Three lower bounds compared for a cosh-type well on the line

(a) A particle on the line has H = −d²/dx² + V with V = 4 cosh⁴x − 2 sech²x (ħ²/2m = 1). E₀ is its lowest energy. Bound E₀ by a solvable potential, by a factorization and by Temple's inequality.
(b) As in (a), with V = 4 cosh⁴x − 4 sech²x.

Bounds are rounded outwards (lower ones down, upper ones up), and energy variances are rounded up. Gaps, percentages and ratios of misses come from the rounded numbers as printed.

(a) The ground state has no node, so work among even states. Put y = sech²x ∈ (0, 1], so that y′ = −2y tanh x, tanh²x = 1 − y and V = 4/y² − 2y.

The Pöschl–Teller potential V₀ = −12y has levels eₙ = −(3 − 2n)² for n < 3/2, and a continuum from 0. Since
  y²(V − V₀ − 111/8) = 4 − 111y²/8 + 10y³ = 10y(y − 9/10)² + (33/8)(y − 54/55)² + 13/550 ≥ 0
min–max gives E₀ ≥ −9 + 111/8 = 39/8.

For real W(x), integrating ‖ψ′ + Wψ‖² by parts gives H = A†A + U, with A = d/dx + W and U = V + W′ − W². As A†A ≥ 0, E₀ ≥ inf U, and a number lies under U if the difference can be written with no negative term. With W = (a/y + b) tanh x, U = (4 − a²)/y² + (a² − 2ab + 2a)/y + 2ab − b² − a + (b² + b − 2)y, and inf U is largest near a = 2.00 and b = 1.59. For W = (2/y + 8/5) tanh x,
  W′ = 4/y − 2 + 8y/5 and W² = 4/y² + 12/(5y) − 96/25 − 64y/25
  U = 8/(5y) + 46/25 + 54y/25
  y(U − 111/20) = 8/5 − 371y/100 + 54y²/25 = (54/25)(y − 371/432)² + 599/86400 ≥ 0
so E₀ ≥ 111/20 = 5.55.

Let E₁ be the next level in this sector. The Pöschl–Teller potential V₀ = −42y has levels eₙ = −(6 − 2n)² for n < 3, and a continuum from 0. Since
  y²(V − V₀ − 35) = 4 − 35y² + 40y³ = (y − 7/12)²(35/3 + 40y) + 13/432 ≥ 0
min–max gives E₁ ≥ −16 + 35 = 19. If E₁ ≥ ρ, then (H − E₀)(H − ρ) ≥ 0, so a state of mean energy η < ρ and variance σ² gives Temple's bounds η − σ²/(ρ − η) ≤ E₀ ≤ η.

For ψ = φ = sech⁶x, (H + 36)ψ = (4/y² + 40y)φ. Averaging over the normalized φ², ⟨yⁿ⁺¹⟩/⟨yⁿ⟩ = 2(n + 6)/(2n + 13), so ⟨1/y⁴⟩ = 231/128, ⟨1/y²⟩ = 99/80, ⟨1/y⟩ = 11/10, ⟨y⟩ = 12/13 and ⟨y²⟩ = 56/65. Then
  (ψ, (H + 36)ψ) = ⟨4/y² + 40y⟩ = 99/20 + 480/13 = 10887/260
  ‖(H + 36)ψ‖² = ⟨16/y⁴ + 320/y + 1600y²⟩ = 231/8 + 352 + 17920/13 = 182971/104
so η = −36 + 10887/260 = 1527/260 and σ² = 182971/104 − (10887/260)² < 5.99. Thus E₀ ≥ 1527/260 − 5.99/(19 − 1527/260) > 5.41.

So 5.55 ≤ E₀ ≤ 5.88, a gap of 9.2% of the zero-point energy (3.60). Numerically (uncertified) E₀ ≈ 5.604. On the same scale the lower bounds 4.87, 5.55 and 5.41 miss it by 20%, 1.5% and 5.4%, and the upper by 7.7%. Here the factorization comes 0.194/0.054 ≈ 3.6 times closer than Temple's inequality.

(b) Put y = sech²x ∈ (0, 1], so that y′ = −2y tanh x, tanh²x = 1 − y and V = 4/y² − 4y.

The Pöschl–Teller potential V₀ = −63y/4 has levels eₙ = −(7/2 − 2n)² for n < 7/4, and a continuum from 0. Since
  y²(V − V₀ − 31/2) = 4 − 31y²/2 + 47y³/4 = (y − 7/8)²(4607/1152 + 47y/4) + (1225/1152)(y − 263/280)² ≥ 0
min–max gives E₀ ≥ −49/4 + 31/2 = 13/4.

With W = (a/y + b) tanh x, U = (4 − a²)/y² + (a² − 2ab + 2a)/y + 2ab − b² − a + (b² + b − 4)y, and inf U is largest near a = 2.00 and b = 1.80. For W = (2/y + 9/5) tanh x,
  W′ = 4/y − 2 + 9y/5 and W² = 4/y² + 16/(5y) − 99/25 − 81y/25
  U = 4/(5y) + 49/25 + 26y/25
  y(U − 473/125) = 4/5 − 228y/125 + 26y²/25 = (26/25)(y − 57/65)² + 2/8125 ≥ 0
so E₀ ≥ 473/125 = 3.784.

The Pöschl–Teller potential V₀ = −42y has levels eₙ = −(6 − 2n)² for n < 3, and a continuum from 0. Since
  y²(V − V₀ − 271/8) = 4 − 271y²/8 + 38y³ = (y − 3/5)²(44/5 + 38y) + (117/40)(y − 8/15)² ≥ 0
min–max gives E₁ ≥ −16 + 271/8 = 143/8.

For ψ = φ = sech⁶x, (H + 36)ψ = (4/y² + 38y)φ. Averaging over the normalized φ², ⟨yⁿ⁺¹⟩/⟨yⁿ⟩ = 2(n + 6)/(2n + 13), so ⟨1/y⁴⟩ = 231/128, ⟨1/y²⟩ = 99/80, ⟨1/y⟩ = 11/10, ⟨y⟩ = 12/13 and ⟨y²⟩ = 56/65. Then
  (ψ, (H + 36)ψ) = ⟨4/y² + 38y⟩ = 99/20 + 456/13 = 10407/260
  ‖(H + 36)ψ‖² = ⟨16/y⁴ + 304/y + 1444y²⟩ = 231/8 + 1672/5 + 80864/65 = 167163/104
so η = −36 + 10407/260 = 1047/260 and σ² = 167163/104 − (10407/260)² < 5.19. Thus E₀ ≥ 1047/260 − 5.19/(143/8 − 1047/260) > 3.652.

So 3.784 ≤ E₀ ≤ 4.027, a gap of 6.4% of the zero-point energy. Numerically (uncertified) E₀ ≈ 3.8050. On the same scale the lower bounds 3.250, 3.784 and 3.652 miss it by 15%, 0.55% and 4.0%, and the upper by 5.8%. Here the factorization comes 0.153/0.021 ≈ 7.3 times closer than Temple's inequality.